Bosons at fillings 1, 3 and 10 of the lowest Landau level, above a metal gate and a contact force

Spinless bosons on the infinite plane are confined to the lowest Landau level, with ν particles per flux quantum. Lengths are in magnetic lengths. A metal plane at distance 1 gives each charge an opposite image. The pair potential is v(r) = 0.5 × (1/r − 1/√(r² + 4)), with transform v̂(k) = 0.5 × 2π(1 − exp(−2k))/k. A contact force adds the pseudopotential V₀ = 1. We bound ε, the least interaction energy per particle less the uniform mean field, in this projected model.

Bounds are rounded outwards: lower ones and their terms down, and upper ones (the trial states' energies) up. Gaps and percentages come from the printed numbers.

The guiding centres Rⱼ have a structure factor s = ⟨|Σⱼ exp(ik·Rⱼ)|²⟩/N ≥ 0, averaged over angles and without the mean density's peak. Write x = k² and [f] = ∫s f exp(−x/2) dx. A particle has on average aₘ = 2ν − 2(−1)ᵐ + [Lₘ] ≥ 0 partners of relative angular momentum m, with Laguerre's Lₘ(x). The statistics make aₘ = 0 for odd m. With U = 1 + v̂/(4π), ε = ε₀ + [U]/2, where ε₀ = −½∫U exp(−x/2) dx = −1.208, rounded down. Since s ≥ 0, any W ≤ U has [W] ≤ [U]. A certificate is a W whose moment the constraints bound from below. Interval arithmetic proves each inequality for all x > 0.

ν = 1.
W = −0.196L₁ + 0.025L₃ = −0.171 + 0.121x + 0.075x²/2 − 0.025x³/6 ≤ U

x | 0.5 | 1 | 2 | 4 | 7.4 | 10 | 15
U | 1.268 | 1.216 | 1.166 | 1.123 | 1.092 | 1.079 | 1.065
W | −0.102 | −0.017 | 0.188 | 0.646 | 1.089 | 0.622 | −3.981

So [W] = 0.342 + 0.342ν, and ε ≥ −1.208 + 0.342 = −0.866.

ν = 3. Use the same certificate.

So [W] = 0.342 + 0.342ν, and ε ≥ −1.208 + 0.684 = −0.524.

ν = 10. Use the same certificate.

So [W] = 0.342 + 0.342ν, and ε ≥ −1.208 + 1.881 = 0.673.

From above, a condensate with one vortex in each cell of area 2π has ε = νΣU(G²) exp(−G²/2), over nonzero reciprocal vectors. The triangular lattice's first shells, of six each, have G² = 4π/√3 times 1, 3 and 4, where U = 1.092, 1.054 and 1.046. The table sums all shells, unrounded. Laughlin's 1/p state has aₘ = 0 for m < p, so its energy is at most the largest that the constraints then allow.

State | ν = 1 | ν = 3 | ν = 10
triangular vortex lattice | 0.18 | 0.53 | 1.75
square vortex lattice | 0.20 | 0.60 | 1.98
domains of Laughlin's 1/2 and a vortex lattice | 0.29 (lattice at ν = 5/4) | 0.87 (lattice at ν = 13/4) | –

Optimized lower bounds follow, first from the pair constraints up to a given m, and last with one group of them left out.

Constraints | ν = 1 | ν = 3 | ν = 10 | Time
s ≥ 0 alone | −1.21 | −1.21 | −1.21 | –
m ≤ 1 | −1.21 | −1.21 | −1.21 | 0.01 s
m ≤ 3 | −0.87 | −0.53 | 0.67 | 0.03 s
m ≤ 5 | −0.83 | −0.49 | 0.73 | 0.03 s
m ≤ 7 | −0.83 | −0.49 | 0.73 | 0.06 s
m ≤ 11 | −0.82 | −0.48 | 0.74 | 0.06 s
m ≤ 15 | −0.82 | −0.48 | 0.74 | 0.08 s
m ≤ 19 | −0.82 | −0.48 | 0.74 | 0.1 s
m ≤ 19 without the statistics' zeros | −1.21 | −1.21 | −1.21 | –
m ≤ 19 without aₘ ≥ 0 | −0.86 | −0.52 | 0.70 | –

With gaps relative to |ε₀|:
At ν = 1, −0.82 ≤ ε ≤ 0.18 (83%).
At ν = 3, −0.48 ≤ ε ≤ 0.53 (84%).
At ν = 10, 0.74 ≤ ε ≤ 1.75 (84%).

The first amplitudes at the relaxations' optima are uncertified, and 0 means under 0.0005.

m | 0 | 2 | 4 | 6
pseudopotential Vₘ | 1.25 | 0.0326 | 0.0137 | 0.00785
ν = 1: aₘ with pair constraints | 0.72 | 7.38 | 0 | 4.36
in the best trial state | 2.32 | 6.13 | 0 | 8.57
ν = 3: aₘ with pair constraints | 5.35 | 19.71 | 0 | 20.59
in the best trial state | 6.96 | 18.39 | 0 | 25.71
ν = 10: aₘ with pair constraints | 21.58 | 62.65 | 0 | 80.25
in the best trial state | 23.19 | 61.31 | 0 | 85.71